Metropolis dynamics of an Ising chain with second-neighbour coupling

Each site of an infinite chain has a spin + or −. A configuration's weight has a factor 3/2 for each pair of equal neighbours, 2/3 for each equal pair at distance 2 and 2 for each + spin. Each site flips at the rate min(1, new weight/old weight). Bound the generator's gap Δ in equilibrium.

All bounds are rounded outwards (lower ones down, upper ones up), and the certificate's g − Σa is rounded down. The percentage width comes from the printed bounds, as does the percentage after “at least”, which is rounded down.

Minus the generator is H = Σhᵢ, where hᵢ flips site i (the dot), and is a projector times the sum g of its two rates:
context | + → − | − → + | g
++·++ ++·−− +−·+− −+·−+ −−·++ −−·−− | 1/2 | 1 | 3/2
++·+− −+·++ −+·−− −−·+− | 2/9 | 1 | 11/9
++·−+ +−·++ +−·−− −−·−+ | 1 | 8/9 | 17/9
+−·−+ | 1 | 32/81 | 113/81
−+·+− | 8/81 | 1 | 89/81

Path coupling gives Δ ≥ κ if a one-site difference between two copies always heals faster, by κ, than it spreads. It spreads to a neighbour at the difference of that neighbour's two flip rates. The worst contexts, one for each net rate:
context | healing rate | spreading rates at offsets −2,−1,1,2 | net
+−−+·++−− | 11/9 | 1/9, 1/2, 5/18, 5/18 | 1/18
+−−+·+++− | 11/9 | 1/9, 1/2, 1/2, 10/81 | −1/81
++++·++++ | 3/2 | 5/18, 1/2, 1/2, 5/18 | −1/18
+−−+·+−−+ | 89/81 | 1/9, 1/2, 1/2, 1/9 | −10/81
++++·+−−+ | 11/9 | 5/18, 1/2, 1/2, 1/9 | −1/6
So it fails.

On 2 free sites (in parentheses) between fixed ones, the slowest blocks of H are
++(++,+−,−+,−−)+− (and 5 more with this spectrum): [[13,−4,−9,0], [−18,36,0,−18], [−18,0,27,−9], [0,−16,−18,34]]/18, characteristic polynomial x(324x³ − 1980x² + 3691x − 2130), eigenvalues 0, 1.18, 1.76, 3.18
+−(++,+−,−+,−−)+− (and 1 more with this spectrum): [[89,−8,−81,0], [−81,162,0,−81], [−72,0,90,−18], [0,−32,−81,113]]/81, eigenvalues 0, 1.13, 1.84, 2.63
−+(++,+−,−+,−−)+− (and 1 more with this spectrum): [[8,−4,−4,0], [−18,27,0,−9], [−18,0,27,−9], [0,−18,−18,36]]/18, characteristic polynomial x(2x − 3)(18x² − 71x + 56), eigenvalues 0, (71 − √1009)/36, 3/2, (71 + √1009)/36
−+(++,+−,−+,−−)−− (and 1 more with this spectrum): [[97,−81,−16,0], [−162,198,0,−36], [−162,0,324,−162], [0,−162,−144,306]]/162, eigenvalues 0, 1.09, 1.62, 3.01

On 3 free sites, the slowest blocks of H are
+−(+++,++−,+−+,+−−,−++,−+−,−−+,−−−)+− (and 1 more with this spectrum): [[234,−36,−36,0,−162,0,0,0], [−162,324,0,−81,0,−81,0,0], [−162,0,405,−81,0,0,−162,0], [0,−162,−162,486,0,0,0,−162], [−144,0,0,0,241,−16,−81,0], [0,−162,0,0,−162,486,0,−162], [0,0,−64,0,−162,0,262,−36], [0,0,0,−144,0,−144,−162,450]]/162, eigenvalues 0, 1.11, 1.30, 1.98, 2.51, …
−−(+++,++−,+−+,+−−,−++,−+−,−−+,−−−)−−: [[178,−81,−16,0,−81,0,0,0], [−162,234,0,−36,0,−36,0,0], [−162,0,486,−162,0,0,−162,0], [0,−162,−144,387,0,0,0,−81], [−162,0,0,0,234,−36,−36,0], [0,−162,0,0,−162,405,0,−81], [0,0,−144,0,−162,0,387,−81], [0,0,0,−162,0,−162,−162,486]]/162, eigenvalues 0, 1.09, (69 − √577)/36, 1.81, (69 + √577)/36, …

A short certificate, checked exactly, is M = 0.5{h₁,h₂} + 0.5{h₂,h₃} + {h₁,h₃} + ΣᵢΣ_P aᵢ(P) g(P) Pᵢ ≥ 0, where h = Σg(P) P, with one projector P for each context:
context | g | a₁, a₂, a₃ | g − Σa
++·++ | 3/2 | 0.27, 0.07, 0.26 | 0.9
++·+−, −+·−− | 11/9 | 0.1, 0.05, 0.17 | 0.902
++·−+ | 17/9 | 0.43, 0.15, 0.4 | 0.908
++·−−, −−·++, −−·−− | 3/2 | 0.25, 0.1, 0.25 | 0.9
+−·++ | 17/9 | 0.4, 0.16, 0.42 | 0.908
+−·+−, −+·−+ | 3/2 | 0.3, 0.05, 0.25 | 0.9
+−·−+ | 113/81 | 0.4, −0.3, 0.39 | 0.905
+−·−−, −−·−+ | 17/9 | 0.4, 0.2, 0.38 | 0.908
−+·++ | 11/9 | 0.15, 0.05, 0.12 | 0.902
−+·+− | 89/81 | 0.05, 0, 0.14 | 0.908
−−·+− | 11/9 | 0.2, 0.05, 0.07 | 0.902
The anticommutators have total weight 1 at each distance up to 2, as in H², and farther terms commute and have products ≥ 0. So the translates of M add up to at most H² − 0.9H, and Δ ≥ 0.9.

The transfer matrix on ++, +−, −+, −− is [[12,6,0,0], [0,0,8,9], [18,4,0,0], [0,0,12,6]]/6. From 9x⁴ − 27x³ + 10x² − 30x − 25 = 0 its top eigenvalue is 3.085, with left vector (1, 0.4023, 0.3616, 0.2895) and right (1, 1.085, 1.207, 1.158). Unrounded, these give P(+++) = 0.294, P(++−) = 0.159, P(+−+) = 0.095, P(+−−) = 0.103, P(−++) = 0.159, P(−+−) = 0.038, P(−−+) = 0.103, P(−−−) = 0.049.

Upper bounds. A test function Σₓe^(ikx)uₓ gives Δ ≤ f/S, its Dirichlet form over its variance, per site. Below, [w] is 1 where the string w occurs and 0 elsewhere. For u = spin at k = π/3, f sums probability × rate × |change|² over one direction of each move that contributes: +(−→+)+ 0.0951 × 1 × 4; ++(−→+)−+ 0.0559 × 8/9 × 4; ++(−→+)−− 0.0268 × 1 × 4; −+(−→+)− 0.0199 × 1 × 4; +−(−→+)++ 0.0559 × 8/9 × 4; +−(−→+)+− 0.0135 × 1 × 4; +−(−→+)−+ 0.0225 × 32/81 × 4; +−(−→+)−− 0.0108 × 8/9 × 4; −−(−→+)+ 0.0333 × 1 × 4; −−(−→+)−+ 0.0108 × 8/9 × 4; −−(−→+)−− 0.00517 × 1 × 4. S is the Fourier sum of the covariances at all distances, and both come from unrounded values. The best few distinct bounds from each length of string, with k the best multiple of π/2 or π/3 for each u:
u | mean | covariance at distance 0, 1, … | k | S | f | Δ ≤
spin | 0.301 | 0.909, 0.119, −0.138 | π/3 | 1.24 | 1.28 | 1.04
[++] | 0.453 | 0.248, 0.0885, −0.0147 | π/3 | 0.395 | 0.478 | 1.22
[+−] | 0.198 | 0.159, −0.0391, −0.0206 | π/2 | 0.2095 | 0.3210 | 1.54
[+++] | 0.294 | 0.207, 0.104, 0.0372 | π/3 | 0.298 | 0.493 | 1.66
[++−] | 0.159 | 0.134, −0.0254, −0.0254 | π/2 | 0.1950 | 0.3176 | 1.63
[+++−] | 0.103 | 0.0926, −0.0107, −0.0107, −0.0107 | π/3 | 0.118 | 0.236 | 2.00
Optimizing u on 3, 4, 5, 7, 9 sites (4, 8, 16, 64, 256 parameters, 0.7 s) gives Δ ≤ 0.9771, 0.9745, 0.9732, 0.9731, 0.9731 at k = 5π/12.

Lower bounds. Let εₘ be the least nonzero level of m consecutive terms with the worst fixed boundary. Terms more than 2 apart commute, so their products are ≥ 0, and ‖h‖ ≤ 17/9. Squaring the block and adding its translates, as Knabe did, then gives Δ ≥ (mεₘ − 2² × 17/9)/(m − 2). Gosset and Mozgunov's weights j(m + 1 − j) on the terms give (225/196)(ε₈ − 136/135) at m = 8. More flexibly, a semidefinite program makes Σᵢⱼhᵢhⱼ/(m − |i − j|) − γΣhᵢ/m + Y⊗1 − 1⊗Y ≥ 0 on the block, where Y acts on the excited states of m − 1 terms, within each class of strings that they connect. Over all translates Y cancels and only distant products are missing, so H² ≥ γH and Δ ≥ γ.
m | largest matrix | εₘ ≥ | that boundary | Knabe | Gosset–Mozgunov | unknowns in Y | γ | seconds
3 | 8 | 1.092 | −−…−− | none | none | 96 | 0.934 | 0.09
4 | 16 | 1.070 | −+…+− | none | none | 448 | 0.955 | 0.2
5 | 32 | 1.067 | −+…−− | none | none | 1920 | 0.9701 | 2
6 | 64 | 1.048 | −+…+− | none | none | – | not run | 0.05
7 | 128 | 1.035 | −+…+− | none | none | – | not run | 0.1
8 | 256 | 1.038 | −+…+− | 0.124 | 0.0351 | – | not run | 0.7

What mattered at m = 5. Each version of that inequality is limited by a worst block state (uncertified), whose products at distance 0, 1, … add up to about the best γ, in units of its energy. With Y = 0 it has 15, 2, 66, 2, 15% of its energy on successive terms, whereas Y forces equal shares.
version | % of its energy in the leading contexts | products by distance | γ
Y = 0 | ++·−+: 13, +−·++: 13, ++·++: 12, ++·+−: 7, the rest: 55 | 1.531, −0.049, −0.578, 0.002, 0.002 | 0.908
no products beyond distance 2 | ++·++: 21, ++·−+: 13, +−·++: 13, ++·−−: 9, the rest: 44 | 1.563, −0.145, −0.477 | 0.941
full | ++·++: 22, ++·−+: 13, +−·++: 13, ++·−−: 9, the rest: 43 | 1.574, −0.150, −0.461, 0.005, 0.002 | 0.9701

So 0.9701 ≤ Δ ≤ 0.9731, a width of 0.31% of the upper bound. The level ε₈ exceeds Δ by at least 6.6%.